Kerr modes with hopping on a pentagon

The a are boson annihilation operators, with no limit on the numbers n = a†a. Enclose the lowest eigenvalue E₀ of
  (a) H = −4a₁†a₁ − 4a₂†a₂ − 4a₃†a₃ − 4a₄†a₄ − 4a₅†a₅ + a₁†²a₁² + a₂†²a₂² + a₃†²a₃² + a₄†²a₄² + a₅†²a₅² − (6a₁ + 6a₂ + 6a₃ + 6a₄ + 6a₅ + 2a₂†a₁ + 2a₅†a₁ + 2a₃†a₂ + 2a₄†a₃ + 2a₅†a₄ + h.c.)
  (b) H = 6a₁†a₁ + 6a₂†a₂ + 6a₃†a₃ + 6a₄†a₄ + 6a₅†a₅ + 3a₁†²a₁² + 3a₂†²a₂² + 3a₃†²a₃² + 3a₄†²a₄² + 3a₅†²a₅² − (12a₁ + 12a₂ + 12a₃ + 12a₄ + 12a₅ + 4a₂†a₁ + 4a₅†a₁ + 4a₃†a₂ + 4a₄†a₃ + 4a₅†a₄ + h.c.)
  (c) H = 6a₁†a₁ + 6a₂†a₂ + 6a₃†a₃ + 6a₄†a₄ + 6a₅†a₅ + a₁†²a₁² + a₂†²a₂² + a₃†²a₃² + a₄†²a₄² + a₅†²a₅² − (8a₁ + 8a₂ + 8a₃ + 8a₄ + 8a₅ + 4a₂†a₁ + 4a₅†a₁ + 4a₃†a₂ + 4a₄†a₃ + 4a₅†a₄ + h.c.)

(a) With |A|² = A†A, put each term that changes the n's into a square:
  2|a₁ − a₂|² = 2a₁†a₁ + 2a₂†a₂ − (2a₂†a₁ + h.c.)
  2|a₁ − a₅|² = 2a₁†a₁ + 2a₅†a₅ − (2a₅†a₁ + h.c.)
  2|a₂ − a₃|² = 2a₂†a₂ + 2a₃†a₃ − (2a₃†a₂ + h.c.)
  2|a₃ − a₄|² = 2a₃†a₃ + 2a₄†a₄ − (2a₄†a₃ + h.c.)
  2|a₄ − a₅|² = 2a₄†a₄ + 2a₅†a₅ − (2a₅†a₄ + h.c.)
  (3/5)|−5 + 2a₁|² = 15 + (12/5)a₁†a₁ − (6a₁ + h.c.)
  (3/5)|−5 + 2a₂|² = 15 + (12/5)a₂†a₂ − (6a₂ + h.c.)
  (3/5)|−5 + 2a₃|² = 15 + (12/5)a₃†a₃ − (6a₃ + h.c.)
  (3/5)|−5 + 2a₄|² = 15 + (12/5)a₄†a₄ − (6a₄ + h.c.)
  (3/5)|−5 + 2a₅|² = 15 + (12/5)a₅†a₅ − (6a₅ + h.c.)
Since a†²a² = n(n − 1), what is left is −75 and a function of each whole number n:
  n₁(n₁ − 1) − (52/5)n₁ ≥ −162/5, at n₁ = 6
  n₂(n₂ − 1) − (52/5)n₂ ≥ −162/5, at n₂ = 6
  n₃(n₃ − 1) − (52/5)n₃ ≥ −162/5, at n₃ = 6
  n₄(n₄ − 1) − (52/5)n₄ ≥ −162/5, at n₄ = 6
  n₅(n₅ − 1) − (52/5)n₅ ≥ −162/5, at n₅ = 6
The squares are nonnegative, so adding all this gives E₀ ≥ −237.

For an upper bound, take coherent states with α = (2.4, 2.4, 2.4, 2.4, 2.4), which replace each a and a† by its α. Then ⟨H⟩ = −4·5.76 − 4·5.76 − 4·5.76 − 4·5.76 − 4·5.76 + 33.1776 + 33.1776 + 33.1776 + 33.1776 + 33.1776 − 12·2.4 − 12·2.4 − 12·2.4 − 12·2.4 − 12·2.4 − 4·5.76 − 4·5.76 − 4·5.76 − 4·5.76 − 4·5.76 = −208.512.

Hence −237 ≤ E₀ ≤ −208.512, a gap of 14% of the trial energy's depth below the vacuum (at 0).

(b) Take
  4|a₁ − a₂|² = 4a₁†a₁ + 4a₂†a₂ − (4a₂†a₁ + h.c.)
  4|a₁ − a₅|² = 4a₁†a₁ + 4a₅†a₅ − (4a₅†a₁ + h.c.)
  4|a₂ − a₃|² = 4a₂†a₂ + 4a₃†a₃ − (4a₃†a₂ + h.c.)
  4|a₃ − a₄|² = 4a₃†a₃ + 4a₄†a₄ − (4a₄†a₃ + h.c.)
  4|a₄ − a₅|² = 4a₄†a₄ + 4a₅†a₅ − (4a₅†a₄ + h.c.)
  2|−3 + 2a₁|² = 18 + 8a₁†a₁ − (12a₁ + h.c.)
  2|−3 + 2a₂|² = 18 + 8a₂†a₂ − (12a₂ + h.c.)
  2|−3 + 2a₃|² = 18 + 8a₃†a₃ − (12a₃ + h.c.)
  2|−3 + 2a₄|² = 18 + 8a₄†a₄ − (12a₄ + h.c.)
  2|−3 + 2a₅|² = 18 + 8a₅†a₅ − (12a₅ + h.c.)
What is left is −90 and
  3n₁(n₁ − 1) − 10n₁ ≥ −14, at n₁ = 2
  3n₂(n₂ − 1) − 10n₂ ≥ −14, at n₂ = 2
  3n₃(n₃ − 1) − 10n₃ ≥ −14, at n₃ = 2
  3n₄(n₄ − 1) − 10n₄ ≥ −14, at n₄ = 2
  3n₅(n₅ − 1) − 10n₅ ≥ −14, at n₅ = 2
So E₀ ≥ −160.

For an upper bound, take coherent states with α = (1.4, 1.4, 1.4, 1.4, 1.4). Then ⟨H⟩ = 6·1.96 + 6·1.96 + 6·1.96 + 6·1.96 + 6·1.96 + 3·3.8416 + 3·3.8416 + 3·3.8416 + 3·3.8416 + 3·3.8416 − 24·1.4 − 24·1.4 − 24·1.4 − 24·1.4 − 24·1.4 − 8·1.96 − 8·1.96 − 8·1.96 − 8·1.96 − 8·1.96 = −129.976.

Hence −160 ≤ E₀ ≤ −129.976, a gap of 23% of the trial energy's depth below the vacuum (at 0).

(c) Take
  4|a₁ − a₂|² = 4a₁†a₁ + 4a₂†a₂ − (4a₂†a₁ + h.c.)
  4|a₁ − a₅|² = 4a₁†a₁ + 4a₅†a₅ − (4a₅†a₁ + h.c.)
  4|a₂ − a₃|² = 4a₂†a₂ + 4a₃†a₃ − (4a₃†a₂ + h.c.)
  4|a₃ − a₄|² = 4a₃†a₃ + 4a₄†a₄ − (4a₄†a₃ + h.c.)
  4|a₄ − a₅|² = 4a₄†a₄ + 4a₅†a₅ − (4a₅†a₄ + h.c.)
  4|−2 + a₁|² = 16 + 4a₁†a₁ − (8a₁ + h.c.)
  4|−2 + a₂|² = 16 + 4a₂†a₂ − (8a₂ + h.c.)
  4|−2 + a₃|² = 16 + 4a₃†a₃ − (8a₃ + h.c.)
  4|−2 + a₄|² = 16 + 4a₄†a₄ − (8a₄ + h.c.)
  4|−2 + a₅|² = 16 + 4a₅†a₅ − (8a₅ + h.c.)
What is left is −80 and
  n₁(n₁ − 1) − 6n₁ ≥ −12, at n₁ = 3
  n₂(n₂ − 1) − 6n₂ ≥ −12, at n₂ = 3
  n₃(n₃ − 1) − 6n₃ ≥ −12, at n₃ = 3
  n₄(n₄ − 1) − 6n₄ ≥ −12, at n₄ = 3
  n₅(n₅ − 1) − 6n₅ ≥ −12, at n₅ = 3
So E₀ ≥ −140.

For an upper bound, take coherent states with α = (1.8, 1.8, 1.8, 1.8, 1.8). Then ⟨H⟩ = 6·3.24 + 6·3.24 + 6·3.24 + 6·3.24 + 6·3.24 + 10.4976 + 10.4976 + 10.4976 + 10.4976 + 10.4976 − 16·1.8 − 16·1.8 − 16·1.8 − 16·1.8 − 16·1.8 − 8·3.24 − 8·3.24 − 8·3.24 − 8·3.24 − 8·3.24 = −123.912.

Hence −140 ≤ E₀ ≤ −123.912, a gap of 13% of the trial energy's depth below the vacuum (at 0).